Ground-space overlaps and the gap of a 5-state chain with a matrix-product ground state

On an infinite chain with the states |0⟩, |1⟩, |2⟩, |3⟩, |4⟩, Ω has amplitudes ⋯A(s₁)A(s₂)⋯, where
A(0) = [[2,0,0], [0,−2,0], [0,0,1]]
A(1) = [[0,0,1], [1,0,0], [0,−1,0]]
A(2) = [[0,1,0], [0,0,1], [−2,0,0]]
A(3) = [[0,0,1], [−1,0,0], [0,−1,0]]
A(4) = [[1,0,0], [0,1,0], [0,0,1]]
In H = Σhᵢ, each h projects 2 adjacent sites on the kernel of their density matrix in Ω. Bound the bulk gap Δ.

All bounds are rounded outwards (lower ones down, upper ones up). Percentages come from the printed bounds.

The entries of A(s₁)A(s₂) give the 2-site states that occur in Ω:
(1,1): 4|00⟩ + 2|04⟩ − 2|12⟩ + |21⟩ − |23⟩ − 2|32⟩ + 2|40⟩ + |44⟩
(1,2): 2|02⟩ − |11⟩ − |13⟩ − 2|20⟩ + |24⟩ − |31⟩ − |33⟩ + |42⟩
(1,3): 2|01⟩ + 2|03⟩ + |10⟩ + |14⟩ + |22⟩ + |30⟩ + |34⟩ + |41⟩ + |43⟩
(2,1): −2|01⟩ + 2|03⟩ + 2|10⟩ + |14⟩ − 2|22⟩ − 2|30⟩ − |34⟩ + |41⟩ − |43⟩
(2,2): 4|00⟩ − 2|04⟩ + |12⟩ − |21⟩ − |23⟩ − |32⟩ − 2|40⟩ + |44⟩
(2,3): −2|02⟩ + |11⟩ + |13⟩ + |20⟩ + |24⟩ − |31⟩ − |33⟩ + |42⟩
(3,1): −2|02⟩ − |11⟩ + |13⟩ − 4|20⟩ − 2|24⟩ − |31⟩ + |33⟩ − 2|42⟩
(3,2): −|01⟩ − |03⟩ + 2|10⟩ − |14⟩ − 2|22⟩ + 2|30⟩ − |34⟩ − |41⟩ − |43⟩
(3,3): |00⟩ + |04⟩ − |12⟩ − 2|21⟩ − 2|23⟩ − |32⟩ + |40⟩ + |44⟩
They span 9 of 25 dimensions. Products of length 2 span all 3×3 matrices and 3 sites have exactly 9 zero-energy states. So on any longer stretch those differ only by their end indices, and Ω is the infinite chain's only one.

Lower bounds. Let εₘ be the least nonzero level of m consecutive terms with open ends. Terms more than 1 apart commute, so their products are ≥ 0, and ‖h‖ ≤ 1. Squaring the block and adding its translates, as Knabe did, then gives Δ ≥ (mεₘ − 1)/(m − 1), which no length below makes positive. A semidefinite program also finds a γ for which H² − γH splits into positive m-term pieces and positive distant products, so Δ ≥ γ.
m | largest matrix | εₘ ≥ | unknowns in the program | γ | seconds
2 | 42 | 0.0595 | 51 | fails (≈ −0.65) | 0.07
3 | 209 | 0.0750 | 2301 | 0.0121 | 8

The transfer map E(X) = ΣA(s)XA(s)ᵀ is [[5,1,2], [2,5,1], [4,2,2]] on X₁₁,X₂₂,X₃₃ and [[−3,1,0], [0,−1,−2], [−2,−2,3]] on X₁₂,X₂₃,X₃₁ (likewise transposed). From (x − 8)(x² − 4x + 1)(x³ + x² − 13x − 25)² = 0 its top eigenvalue is λ = 8, with left eigenvector L = diag(16, 10, 7) and right R = diag(1, 1, 1). The next in modulus is 3.93, so the correlation length is 1.41.

Inner products of n-site ground states are entries of Eⁿ, here block by block:
E²: [[35,14,15], [24,29,11], [32,18,14]]; [[9,−4,−2], [4,5,−4], [0,−6,13]]
E³: [[263,135,114], [222,191,99], [252,150,110]]; [[−23,17,2], [−4,7,−22], [−26,−20,51]]
They fix δ = ‖G_XY G_YZ − G_XYZ‖, where G projects on the zero-energy states of adjacent stretches X, Y, Z. Following Fannes, Nachtergaele and Werner, cover the chain by blocks XY of m terms, s = |X| = |Z| sites apart. Each is at least εₘ(1 − G), and those projectors add up to an operator with gap at least 1 − 2δ. Averaging over the s placements gives Δ ≥ (s/m)εₘ(1 − 2δ):
2+1+2 sites: δ ≤ 0.729, no bound
2+2+2 sites: δ ≤ 0.286, Δ ≥ (2/3)·0.0750·0.428 ≥ 0.0214
Nachtergaele's martingale method instead sorts an excitation by the leftmost site Z at which it leaves the ground space. If YZ has n sites and m terms, X is infinite and δ√n < 1, then Δ ≥ εₘ(1 − δ√n)²/m:
∞+2+1 sites: δ ≤ 0.347, δ√3 ≤ 0.602, Δ ≥ 0.0595·0.398²/2 ≥ 0.00471
∞+3+1 sites: δ ≤ 0.173, δ√4 ≤ 0.346, Δ ≥ 0.0750·0.654²/3 ≥ 0.0106

One site has density matrix [[111,0,0,0,19], [0,33,0,13,0], [0,0,54,0,0], [0,13,0,33,0], [19,0,0,0,33]]/264. A single mode Σₓe^(ikx)(Oₓ − ⟨O⟩)Ω is orthogonal to Ω, so Δ is at most its energy f/S, where f and S are the Fourier sums over all x of ⟨O₀†HOₓ⟩ and of the connected Cₓ = ⟨O₀†Oₓ⟩. Cₓ and S come from unrounded values. The 9 best distinct bounds from the |s⟩⟨t|, with k the best multiple of π/2 or π/3 for each O:
O | ⟨O⟩ | C₀, C₁, C₂ | f | k | S | Δ ≤
|0⟩⟨0| | 37/88 | 0.244, 91/3872, 35/30976 | 0.2615 + 0.001180 cos k | 0 | 0.2936 | 0.895
|0⟩⟨1| | 0 | 1/8, −1/96, −13/4224 | 0.078613 − 0.020134 cos k | π/3 | 0.12112 | 0.566
|0⟩⟨2| | 0 | 9/44, −7/528, 7/528 | 0.1226 − 0.01607 cos k | 0 | 0.2125 | 0.502
|0⟩⟨3| | 0 | 1/8, −1/96, 71/4224 | 0.07861 − 0.01464 cos k | 0 | 0.1376 | 0.465
|0⟩⟨4| | 19/264 | 0.120, 0.0474, 0.0222 | 0.0773 + 0.00768 cos k | 0 | 0.298 | 0.286
|2⟩⟨0| | 0 | 37/88, −7/528, 7/528 | 0.3704 − 0.05463 cos k | 0 | 0.4284 | 0.738
|2⟩⟨1| | 0 | 1/8, −7/528, −1/1056 | 0.1174 − 0.03173 cos k | 0 | 0.09836 | 0.871
|2⟩⟨3| | 0 | 1/8, 7/264, 19/4224 | 0.117 + 0.0168 cos k | 0 | 0.202 | 0.663
|2⟩⟨4| | 0 | 1/8, 9/352, 23/2816 | 0.1142 + 0.02009 cos k | 0 | 0.2130 | 0.631
Optimizing a plane wave of one tensor that replaces the A's on 1, 2, 3 sites (36, 180, 900 parameters, 6 s) gives Δ ≤ 0.104, 0.0856, 0.0830 at k = 0.

So 0.0214 ≤ Δ ≤ 0.0830, a width of 74% of the upper bound. Overlapping blocks reach 26% of the upper bound, and the martingale method 13%.